Building Bazley's bound for ¹Σ⁺ and ³Σ⁺ in two electrons on charges 5/4 and 1/2 at R = 1 bohr

Two electrons move in the continuum around fixed point charges: X(1) and X(2) are a distance R apart, where R = 1. In atomic units Ĥ = h₁ + h₂ + 1/r₁₂, with h = −∇²/2 − (5/4)/r_X(1) − (1/2)/r_X(2). Energies omit the Coulomb energy among the centres, (5/8)/1 = 0.625. The point group is C∞v, of whose rotations about the z axis only multiples of 45° are used to sort the states. In each of the sectors ¹Σ⁺ (totally symmetric) and ³Σ⁺, the levels are E₀ ≤ E₁ ≤ …, with each multiplet counted once. Which configurations carry the lower bound on E₀?

Bounds are rounded outwards (lower ones down, upper ones up), and M's diagonal is rounded up with a margin. Gaps and percentages come from the printed numbers.

The states of h below −0.081 are counted by the eigenvalues above 1 of its Birman–Schwinger kernel. Expanding that in 1300 Sturmians, with a bound on the rest, shows that eigenvalue number 31 is at most 0.885, so there are only 30: 10×σ + 6×π + 3×δ + φ. Gaussian orbitals |i⟩ approximate those, and 5×σ + 3×π + δ more, marked °, allow for correlation. Bounds on their residuals prove h ≥ Σ eᵢ|i⟩⟨i| − 0.081(1 − P), where P projects on all 43. These are the main ones used below, with their radius about the centre of charge, their mean inverse distance from each kind of centre (which shows where they sit) and their e:

orbital | √⟨r²⟩ | ⟨1/r_X(1)⟩ | ⟨1/r_X(2)⟩ | e
1σ | 1.21 | 1.35 | 0.98 | −1.2296
2σ | 2.92 | 0.49 | 0.53 | −0.4121
1π | 3.25 | 0.41 | 0.40 | −0.3699
3σ | 4.12 | 0.38 | 0.33 | −0.3415
4σ | 7.3 | 0.21 | 0.22 | −0.1782
5σ | 6.4 | 0.20 | 0.20 | −0.1716
6σ | 8.9 | 0.18 | 0.16 | −0.1576
7σ | 14 | 0.11 | 0.12 | −0.0991
10σ | 15 | 0.10 | 0.09 | −0.0904
12σ° | 7.6 | 0.35 | 0.31 | −0.0065
9π° | 2.1 | 1.05 | 0.79 | 0.6734
15σ° | 1.8 | 2.37 | 0.91 | 1.0011

Without repulsion a configuration has its bare energy, the sum of its e. A state with an electron outside P is only known to lie above −1.2296 − 0.081 = −1.3106, a ceiling on every bound from these orbitals. Bazley's projection restores part of the repulsion: by Cauchy–Schwarz, 1/r₁₂ is at least the operator that is (Q r₁₂ Q)⁻¹ on a set Q of configurations and 0 elsewhere, so that replacement lowers every level. A bound is set either by an eigenvalue of the matrix inside Q or by something left outside. Q starts from the lowest configuration. Each later step adds the lowest one outside if that holds the bound down, and otherwise the one that gains most at that step. The first few give a certificate: with their bare energies D on a diagonal and a rounded matrix M ≥ Q r₁₂ Q, completing squares in D + M⁻¹ − x leaves as many negative ones as there are eigenvalues below x. That is done with the exact M⁻¹ and shown rounded, without terms under 0.0005, and rounding M and x can leave it a little below the table's row for the same configurations. The conclusions use each table's last row, and not these short certificates.

¹Σ⁺ has 15·16/2 (σ⊗σ) + 9·10/2 (π⊗π) + 4·5/2 (δ⊗δ) + 1·2/2 (φ⊗φ) = 176 configurations. From above, 256 correlated Gaussians give −1.7083, which leaves 0.7509 to recover from bare (1σ)².

added to Q | its bare energy | bound set by | E₀ ≥ | recovered
(1σ)² | −1.2296 − 1.2296 = −2.4592 | Q's matrix | −1.8071 | 86.8%
1σ 15σ° | −1.2296 + 1.0011 = −0.2285 | Q's matrix | −1.7976 | 88.1%
1σ 3σ | −1.2296 − 0.3415 = −1.5711 | Q's matrix | −1.7870 | 89.5%
1σ 12σ° | −1.2296 − 0.0065 = −1.2361 | Q's matrix | −1.7815 | 90.3%
1σ 6σ | −1.2296 − 0.1576 = −1.3872 | Q's matrix | −1.7773 | 90.8%
1σ 10σ | −1.2296 − 0.0904 = −1.3200 | Q's matrix | −1.7737 | 91.3%
(9π°)² | 0.6734 + 0.6734 = 1.3468 | Q's matrix | −1.7707 | 91.7%
all 176 |  | Q's matrix | −1.7301 | 97.1%

For the first three, with x = −1.788:

rows of M | rows of M⁻¹, to four decimals | diagonal of D + M⁻¹ − x
1.534  −0.224  −0.426 | 0.6899  0.1057  0.0812 | 0.0187
−0.224  1.652  −0.247 | 0.1057  0.6272  0.0507 | 2.1867
−0.426  −0.247  3.940 | 0.0812  0.0507  0.2658 | 0.4827

The quadratic form is about 2.187(v₂ + 0.048v₁ + 0.023v₃)² + 0.481(v₃ + 0.164v₁)² + 0.0007v₁². Outside Q nothing is below 1σ 2σ at −1.6417, so E₀ ≥ −1.788, against the table's −1.7870.

³Σ⁺ has 15·14/2 (σ⊗σ) + 9·8/2 (π⊗π) + 4·3/2 (δ⊗δ) = 147 configurations. From above, 256 correlated Gaussians give −1.3282, which leaves 0.3135 to recover from bare 1σ 2σ.

added to Q | its bare energy | bound set by | E₀ ≥ | recovered
1σ 2σ | −1.2296 − 0.4121 = −1.6417 | 1σ 3σ | −1.5711 | 22.5%
1σ 3σ | −1.2296 − 0.3415 = −1.5711 | 1σ 4σ | −1.4078 | 74.6%
1σ 4σ | −1.2296 − 0.1782 = −1.4078 | 1σ 5σ | −1.4012 | 76.7%
1σ 5σ | −1.2296 − 0.1716 = −1.4012 | 1σ 6σ | −1.3872 | 81.2%
1σ 6σ | −1.2296 − 0.1576 = −1.3872 | Q's matrix | −1.3350 | 97.8%
1π 9π° | −0.3699 + 0.6734 = 0.3035 | Q's matrix | −1.3343 | 98.1%
1σ 15σ° | −1.2296 + 1.0011 = −0.2285 | Q's matrix | −1.3338 | 98.2%
1σ 12σ° | −1.2296 − 0.0065 = −1.2361 | Q's matrix | −1.3332 | 98.4%
all 147 |  | Q's matrix | −1.3291 | 99.7%

For the first five, with x = −1.337:

rows of M | rows of M⁻¹, to four decimals | diagonal of D + M⁻¹ − x
3.06  −0.10  −0.83  0.08  −0.01 | 0.3381  0.0083  0.0401  −0.0037  0.0021 | 0.0334
−0.10  4.02  0.07  0.01  −1.11 | 0.0083  0.2584  −0.0010  −0.0005  0.0342 | 0.0243
−0.83  0.07  6.97  −0.12  −0.13 | 0.0401  −0.0010  0.1483  0.0024  0.0022 | 0.0775
0.08  0.01  −0.12  6.06  −0.01 | −0.0037  −0.0005  0.0024  0.1651  0.0002 | 0.1009
−0.01  −1.11  −0.13  −0.01  8.39 | 0.0021  0.0342  0.0022  0.0002  0.1237 | 0.0735

The quadratic form is about 0.101(v₄ − 0.036v₁ − 0.005v₂ + 0.024v₃ + 0.002v₅)² + 0.0775(v₃ + 0.519v₁ − 0.012v₂ + 0.029v₅)² + 0.0735(v₅ + 0.013v₁ + 0.466v₂)² + 0.0123(v₁ + 0.676v₂)² + 0.0027v₂². Outside Q nothing is below 1σ 7σ at −1.3287, so E₀ ≥ −1.337, against the table's −1.3350. Ignoring everything outside Q, 1σ 2σ alone, with its own ⟨r₁₂⟩, would give the false −1.6417 + 1/3.048 ≈ −1.314.

Taking out of the full Q every configuration with an orbital of one symmetry lowers the bounds by:

orbitals | ¹Σ⁺ | ³Σ⁺
σ | 0.7291 (to bare (1σ)²) | 0.3126 (to bare 1σ 2σ)
π | 0.0209 | 0.0022
δ | 0.0004 | under 0.0001
φ | under 0.0001 | unused

The full bounds took 17 s. In the vector that attains each (uncertified), the slack comes from the projected repulsion and from replacing h by e. Those two parts reach from the unrounded bound up to that vector's own true energy, and so need not add up to the gap to the Gaussians' upper bound. That gap is also given relative to the ionization energy (the ion's ground energy, from a separate trial function, less this level's upper bound: −1.229 + 1.708 = 0.479 for ¹Σ⁺, −1.229 + 1.328 = 0.099 for ³Σ⁺).

sector | leading weights | true − projected repulsion | ⟨h₁ + h₂⟩ − bare | gap
¹Σ⁺ | (1σ)² 0.914, 1σ 3σ 0.056, 1σ 12σ° 0.0062 | 0.6612 − 0.6360 = 0.0252 | 0.0018 | 0.0218 (4.6%)
³Σ⁺ | 1σ 3σ 0.554, 1σ 2σ 0.183, 1σ 6σ 0.169 | 0.2070 − 0.2066 = 0.0004 | 0.0011 | 0.0009 (0.91%)